Lower bounds from smaller clusters, for α π⁻ π⁻ π⁻

Four point charges move in continuous three-dimensional space, with H = Σ pᵢ²/2mᵢ + Σᵢ<ⱼ qᵢqⱼ/rᵢⱼ and ħ = 1. Particles 1 to 4 are α, π⁻, π⁻, π⁻, with charges +2, −1, −1, −1 and masses 35.28, 1.321, 1.321, 1.321 in muon masses, so that energies are in muonic hartree. Only Coulomb forces act, and nothing decays. E is the bottom of the spectrum, at zero total momentum. No exclusion principle is imposed, as if identical particles were bosons or all had different internal states. Labels such as 12 name groups of particles. Bound E by splitting H.

Bounds are rounded outwards (lower ones down, upper ones up). Gaps, and percentages of them, come from the printed numbers.

If H is split into pieces, E is at least the sum of their ground energies. An attraction −g/r with kinetic energy νk²/2, where the momentum k is conjugate to the separation, has the ground energy −g²/(2ν). An isolated pair has ν = 1/mᵢ + 1/mⱼ:
attracting pairs | g | ν | energy alone
12, 13, 14 | 2 | 1/35.28 + 1/1.321 | −2.547

Drop the repulsions (23, 24, 34) and divide each particle's kinetic energy equally among its attractions. Rounded down, the pairs get ν₁₂ = ν₁₃ = ν₁₄ = 0.7664, so E ≥ −½[3 × 4/0.7664] ≥ −7.829. Tuning the shares was found to gain under 1%.

At zero total momentum p₁ can be eliminated, and any combination Σcₙpₙ with cⱼ − cᵢ = 1 (and c₁ = 0) is conjugate to the separation of i and j. A semidefinite program picks
k₁₂ = p₂ + 0.018p₃ + 0.018p₄, ν₁₂ = 0.784
k₁₃ = 0.018p₂ + p₃ + 0.018p₄, ν₁₃ = 0.784
k₁₄ = 0.018p₂ + 0.018p₃ + p₄, ν₁₄ = 0.784
To three decimals, Σνk² is 0.785p₂² + 0.785p₃² + 0.785p₄² + 0.057p₂·p₃ + 0.057p₂·p₄ + 0.057p₃·p₄, and twice the kinetic energy is 0.785p₂² + 0.785p₃² + 0.785p₄² + 0.057p₂·p₃ + 0.057p₂·p₄ + 0.057p₃·p₄. Unrounded, the latter minus the former is positive semidefinite. So E ≥ −½[3 × 4/0.784] ≥ −7.654.

A triple can also keep part of a repulsion. Each takes a positive part of the kinetic form, which fixes its three ν (rounded here, with their shares of the isolated values; the rest of each is spent in triples that lack that pair). Its energy is at least inf (hφ)/φ for its Hamiltonian h and any φ > 0 (Barta). Here log φ is a polynomial of 255 terms in compactified distances, and Bernstein expansions verify the infimum. With optimized shares:
123 (and likewise 124, 134): potential −1/r₁₂ − 1/r₁₃ + 1/r₂₃, with ν₁₂ = 0.3922 (50%), ν₁₃ = 0.3922 (50%), ν₂₃ = 0.6684 (44%). Its pair 12 alone would have −1.275, and the triple is above −1.3435.
So E ≥ −3 × 1.3435 ≥ −4.031.

From above, 200 correlated Gaussians give E ≤ −3.872, in ball arithmetic. Relative to that energy:
pieces | E ≥ | gap | seconds
pairs, equal shares | −7.829 | 102% | –
pairs, mixed momenta | −7.654 | 98% | 0.01
triples | −4.031 | 4.1% | 20
Thus −4.031 ≤ E ≤ −3.872, from the row for triples. Triples close 96% of the gap that pairs leave.

The rest is uncertified. The triples' own trial energies add up to −4.008, so up to about 14% of their gap comes from bounding them, and the rest from the splitting. With the repulsions dropped, the best triples would give about −7.64. In the Gaussian state the repulsion is 2.70 (23, 24, 34), or 71% of the pairs' gap of 3.782.

The relaxations' optimal ⟨1/r⟩, beside the Gaussian state's:
pairs | coupling | pairs' optimum | triples' optimum | Gaussians
12, 13, 14 | −2 | 2.55 | 1.7 | 1.74
23, 24, 34 | +1 | dropped | 0.77 | 0.900